Casimir bounds for Mn₇ as a polyhedron of 6 triangles and 2 quadrilaterals

All 7 sites are Mn³⁺ (s = 2). H = Σ J Sᵢ·Sⱼ over 13 bonds (model values, cm⁻¹):
J = 6 on 1–2, 1–6, 1–7, 2–3, 2–6, 3–4, 3–6, 3–7, 4–5, 4–6, 5–6, 5–7, 6–7
Bound E₀, the lowest of its 78,125 energies, by splitting H into solvable pieces.

Bounds are rounded outwards (lower ones down, upper ones up). Gaps, the slack and its shares come from the printed numbers.

If H is a sum of pieces, E₀ is at least the sum of their lowest eigenvalues. S(A) sums the spins on the sites A, so S(A)² = Σ s(s+1) + 2Σ Sᵢ·Sⱼ. Two such spins of sizes a and b, coupled to c (written a ⊗ b → c), have S(A)·S(B) = [c(c+1) − a(a+1) − b(b+1)]/2. Images are under the 4 symmetries generated by (1 2)(3 7)(4 5) and (1 4)(2 5)(3 7).

Minimizing each bond, E₀ ≥ −13×6×2×(2 + 1) = −468. That would need S₆·S(1…5,7) = −6×6 = −36, below its minimum −26.

A star is a site with some of its neighbours. A linear program shares the couplings among stars:
  3 S₆·S(1…5,7) ≥ −3×2×(12 + 1) = −78
  3 S₃·S(2,4,6,7) ≥ −3×2×(8 + 1) = −54; likewise S₇·S(1,3,5,6)
  3 S₁·S(2,6,7) ≥ −3×2×(6 + 1) = −42; likewise S₂·S(1,3,6), S₄·S(3,5,6) and S₅·S(4,6,7)
Pairs in several pieces get their full J: 2×3 = 6 on 1–2, 1–6, 1–7, 3–6, 3–7 (and pairs equivalent by symmetry). So E₀ ≥ −78 − 2×54 − 4×42 = −354. No weights do better: ⟨Sᵢ·Sⱼ⟩ = −6 on 1–2, 4–5; −4 on 1–6, 1–7, 2–3, 2–6, 3–4, 4–6, 5–6, 5–7; −5 on 3–6, 3–7, 6–7 obeys all such inequalities at this energy. But it makes S(3,6,7)² = 18 + 2×(−3×5) = −12, below its minimum 0.

Adding triangles:
  2.4 S₃·S(2,4,7) ≥ −2.4×2×(6 + 1) = −33.6; likewise S₇·S(1,3,5)
  1.2 S₁·S(2,7) ≥ −1.2×2×(4 + 1) = −12; likewise S₂·S(1,3), S₄·S(3,5) and S₅·S(4,7)
  1.8 S(1,2,6)² ≥ 0; likewise S(4,5,6)²
  1.2 S(1,6,7)² ≥ 0; likewise S(2,3,6)², S(3,4,6)² and S(5,6,7)²
  0.6 S(3,6,7)² ≥ 0
Pairs in several pieces get their full J: 3.6 + 2×1.2 = 6 on 1–2; 3.6 + 2.4 = 6 on 1–6; 2×2.4 + 1.2 = 6 on 1–7, 3–6, 3–7 (and pairs equivalent by symmetry). Subtract the squares' s(s+1) terms, 27×6 = 162. So E₀ ≥ −2×33.6 − 4×12 − 162 = −277.2. Bicliques such as S(1,3)·S(2,6,7) gain nothing.

S(A)², S(B)² and S(A)·S(B) commute, so mixed pieces are solvable too, bonded or not:
  5.2 S₆·S(1…5,7) + 1.8 S(1…5,7)² is least at 2 ⊗ 2 → 0: 5.2×(−6) + 1.8×6 = −20.4
  1.2 S₃·S(2,4,6,7) + 0.2 S(2,4,6,7)² is least at 2 ⊗ 6 → 4: 1.2×(−14) + 0.2×42 = −8.4 [2 images]
  −1.8 S₁·S(3,4,5) + 0.6 S(3,4,5)² is least at 2 ⊗ 3 → 5: −1.8×6 + 0.6×12 = −3.6 [4 images]
  −0.8 S₃·S(1,5,6) + 0.2 S(1,5,6)² is least at 2 ⊗ 4 → 6: −0.8×8 + 0.2×20 = −2.4 [2 images]
  −2.6 S₁·S₃ ≥ −2.6×2×2 = −10.4; likewise S₂·S₇, S₃·S₅ and S₄·S₇
  −0.8 S₁·S₅ ≥ −0.8×2×2 = −3.2; likewise S₂·S₄
Pairs in several pieces get their full J: 3.6 + 2×1.2 = 6 on 1–2, 1–7, 3–7; 3.6 + 1.2 + 0.4 − 0.8 − 1.8 − 2.6 = 0 on 1–3; 3.6 − 2×1.8 = 0 on 1–4; 3.6 + 2×0.4 − 0.8 − 2×1.8 = 0 on 1–5; 5.2 + 2×0.4 = 6 on 1–6; 5.2 + 1.2 + 0.4 − 0.8 = 6 on 3–6 (and pairs equivalent by symmetry). Subtract the squares' s(s+1) terms, 20.8×6 = 124.8. So E₀ ≥ −20.4 − 2×8.4 − 4×3.6 − 2×2.4 − 4×10.4 − 2×3.2 − 124.8 = −229.2.

Any state's mean energy bounds E₀ from above. A collinear state with 2, 4, 7 down frustrates 1–6, 3–6, 5–6 and gives −10×24 + 3×24 = −168. In a coupled state Sᵢ acts as gᵢS(A) (projection theorem), with g = 1 at first. Joining A to B adds the energy K times the product S(A)·S(B), where K = Σ J gᵢgⱼ over the bonds between them:
  Align S(1,3,5) to 6: g = 1/3.
  Align S(2,4,7) to 6: g = 1/3.
  S(1,3,5) with S₆, 6 ⊗ 2 → 6: product (42 − 42 − 6)/2 = −3, K = 3×6×(1/3) = 6, energy −18; g scales by (42 − 3)/42 = 13/14 and 1/14.
  S(1,3,5,6) with S(2,4,7), 6 ⊗ 6 → 0: product (0 − 42 − 42)/2 = −42, K = 7×6×(13/42)×(1/3) + 3×6×(1/14)×(1/3) = 100/21, energy −200.
So E₀ ≤ −18 − 200 = −218, with S = 0.

method | certified E₀ | relative gap to −222.60
13 bonds | ≥ −468.00 | 110%
+ 95 stars | ≥ −354.00 | 59%
+ 7 triangles | ≥ −277.20 | 25%
+ 18 bicliques | ≥ −277.20 | 25%
15 pieces as above | ≥ −229.20 | 3.0%
SDP, ⟨O†O⟩ ≥ 0 for O linear in the spins (8 moments, <0.1 s) | ≥ −277.09 | 24%
SDP, O quadratic (79 moments, <0.1 s) | ≥ −223.33 | 0.33%
collinear | ≤ −168.00 | 25%
coupled | ≤ −218.00 | 2.1%
diagonalization (blocks ≤ 1260, 2 s) | −222.61 to −222.60 | 0

Uncertified ⟨Sᵢ·Sⱼ⟩, averaged over images, in the ground state (coupled state in brackets): −4.48 (−4.33) on 1–2, −1.28 (−1.00) on 1–6, −4.43 (−4.33) on 1–7, −0.44 (−1.00) on 3–6, −4.43 (−4.33) on 3–7. The last split's slack, −222.6 + 229.2 = 6.6, divides among its pieces by how far their means in that state (from unrounded correlations) exceed their minima:
piece | mean | minimum | share with images
−1.8 S₁·S(3,4,5) + 0.6 S(3,4,5)² | −2.776 | −3.6 | 50%
−2.6 S₁·S₃ | −10.05 | −10.4 | 21%
−0.8 S₃·S(1,5,6) + 0.2 S(1,5,6)² | −1.76 | −2.4 | 19%
−0.8 S₁·S₅ | −2.99 | −3.2 | 6%
1.2 S₃·S(2,4,6,7) + 0.2 S(2,4,6,7)² | −8.29 | −8.4 | 3%
5.2 S₆·S(1…5,7) + 1.8 S(1…5,7)² | −20.4 | −20.4 | 0%
Rounding makes the shares total 99%.

Diagonalization finds S = 0 for the ground state. It puts other total spins, led by 1, above −221.28, so at least 1.32 cm⁻¹ higher.